Symmetry sectors of spinless fermions on a graph of six sites and six bonds

The bonds ⟨ij⟩ are 1–2, 2–3, 2–4, 2–5, 2–6, 5–6. N fermions have H = Σ [V nᵢnⱼ − t(cᵢ†cⱼ + cⱼ†cᵢ)]. Enclose the lowest eigenvalue E₀, and find its symmetry, for
  (a) N = 4; t = 1; V = 2
  (b) N = 4; t = 3; V = 4

Bounds are rounded outwards (lower ones down, upper ones up).

(a) Label each site by its occupation, and order the creation operators by site. A symmetry relabels them, and reordering gives a sign. Split the 15 states by their signs under the site swap (1 3)(5 6) and the site swap (1 3). In a sector, the amplitudes of a few configurations fix the rest, and each row below gives Hψ at one of them.

Sector (+ +), on 110110: one level, 5.

Sector (+ −), on 111010, 110110, 110011, 101110, 101011, 100111: [[7, 0, 0, 1, −1, 0], [0, 7, 0, −1, 0, −1], [0, 0, 8, 0, −1, −1], [1, −2, 0, 1, 0, 0], [−2, 0, −2, 0, 2, 0], [0, −2, −1, 0, 0, 2]]. Its characteristic polynomial is x⁶ − 27x⁵ + 269x⁴ − 1197x³ + 2310x² − 1836x + 450 = (x³ − 17x² + 81x − 75)(x³ − 10x² + 18x − 6). At x = 0.4 − u, x³ − 10x² + 18x − 6 is −(u³ + 8.8u² + 10.48u + 0.336), which has no zero for u ≥ 0, and at x = 0.5 it has the other sign, 0.625. At x = 1 − u, x³ − 17x² + 81x − 75 is −(u³ + 14u² + 50u + 10). So the lowest root lies between 0.4 and 0.5.

Sector (− +), on 110110, 110011, 100111, 010111: [[7, 0, −1, 0], [0, 8, −1, 0], [−2, −1, 2, −1], [0, 0, −2, 8]]. Its polynomial is x⁴ − 25x³ + 217x² − 723x + 600 = (x − 8)(x³ − 17x² + 81x − 75). At x = 1.2 − u, x³ − 17x² + 81x − 75 is −(u³ + 13.4u² + 44.52u + 0.552), and at x = 1.3 it is 3.767. The factor x − 8 vanishes at 8. So the lowest root lies between 1.2 and 1.3.

Sector (− −), on 111100, 111010, 110110, 101110: [[6, 0, 0, −2], [0, 5, 0, 1], [0, 0, 5, −1], [−1, 1, −2, −1]]. Its polynomial is x⁴ − 15x³ + 64x² − 12x − 290 = (x − 5)(x³ − 10x² + 14x + 58). At x = −1.71 − u, x³ − 10x² + 14x + 58 is −(u³ + 15.13u² + 56.9723u + 0.181…), and at x = −1.7 it is 0.387. The factor x − 5 vanishes at 5. So the lowest root lies between −1.71 and −1.7.

So −1.71 ≤ E₀ ≤ −1.7, in sector (− −). Every level of the other sectors is at least 2.10 higher. A bound from the fully symmetric sector alone would have been false.

(b) Split the 15 states by their signs under the site swap (1 3)(5 6) and the site swap (1 3).

Sector (+ +), on 110110: one level, 9.

Sector (+ −), on 111010, 110110, 110011, 101110, 101011, 100111: [[15, 0, 0, 3, −3, 0], [0, 15, 0, −3, 0, −3], [0, 0, 16, 0, −3, −3], [3, −6, 0, 3, 0, 0], [−6, 0, −6, 0, 4, 0], [0, −6, −3, 0, 0, 4]]. Its polynomial is x⁶ − 57x⁵ + 1161x⁴ − 9823x³ + 29472x² − 24966x + 4806 = (x³ − 35x² + 319x − 267)(x³ − 22x² + 72x − 18). At x = 0.2 − u, x³ − 22x² + 72x − 18 is −(u³ + 21.4u² + 63.32u + 4.472), and at x = 0.3 it is 1.647. At x = 0.9 − u, x³ − 35x² + 319x − 267 is −(u³ + 32.3u² + 258.43u + 7.521). So the lowest root lies between 0.2 and 0.3.

Sector (− +), on 110110, 110011, 100111, 010111: [[15, 0, −3, 0], [0, 16, −3, 0], [−6, −3, 4, −3], [0, 0, −6, 16]]. Its polynomial is x⁴ − 51x³ + 879x² − 5371x + 4272 = (x − 16)(x³ − 35x² + 319x − 267). At x = 0.9 − u, x³ − 35x² + 319x − 267 is −(u³ + 32.3u² + 258.43u + 7.521), and at x = 1 it is 18. The factor x − 16 vanishes at 16. So the lowest root lies between 0.9 and 1.

Sector (− −), on 111100, 111010, 110110, 101110: [[12, 0, 0, −6], [0, 9, 0, 3], [0, 0, 9, −3], [−3, 3, −6, −3]]. Its polynomial is x⁴ − 27x³ + 162x² + 810x − 7290 = (x − 9)(x³ − 18x² + 810). At x = −5.84 − u, x³ − 18x² + 810 is −(u³ + 35.52u² + 312.5568u + 3.07…), and at x = −5.83 it is about 0.045. The factor x − 9 vanishes at 9. So the lowest root lies between −5.84 and −5.83.

So −5.84 ≤ E₀ ≤ −5.83, in sector (− −). Every level of the other sectors is at least 6.03 higher. A bound from the fully symmetric sector alone would have been false.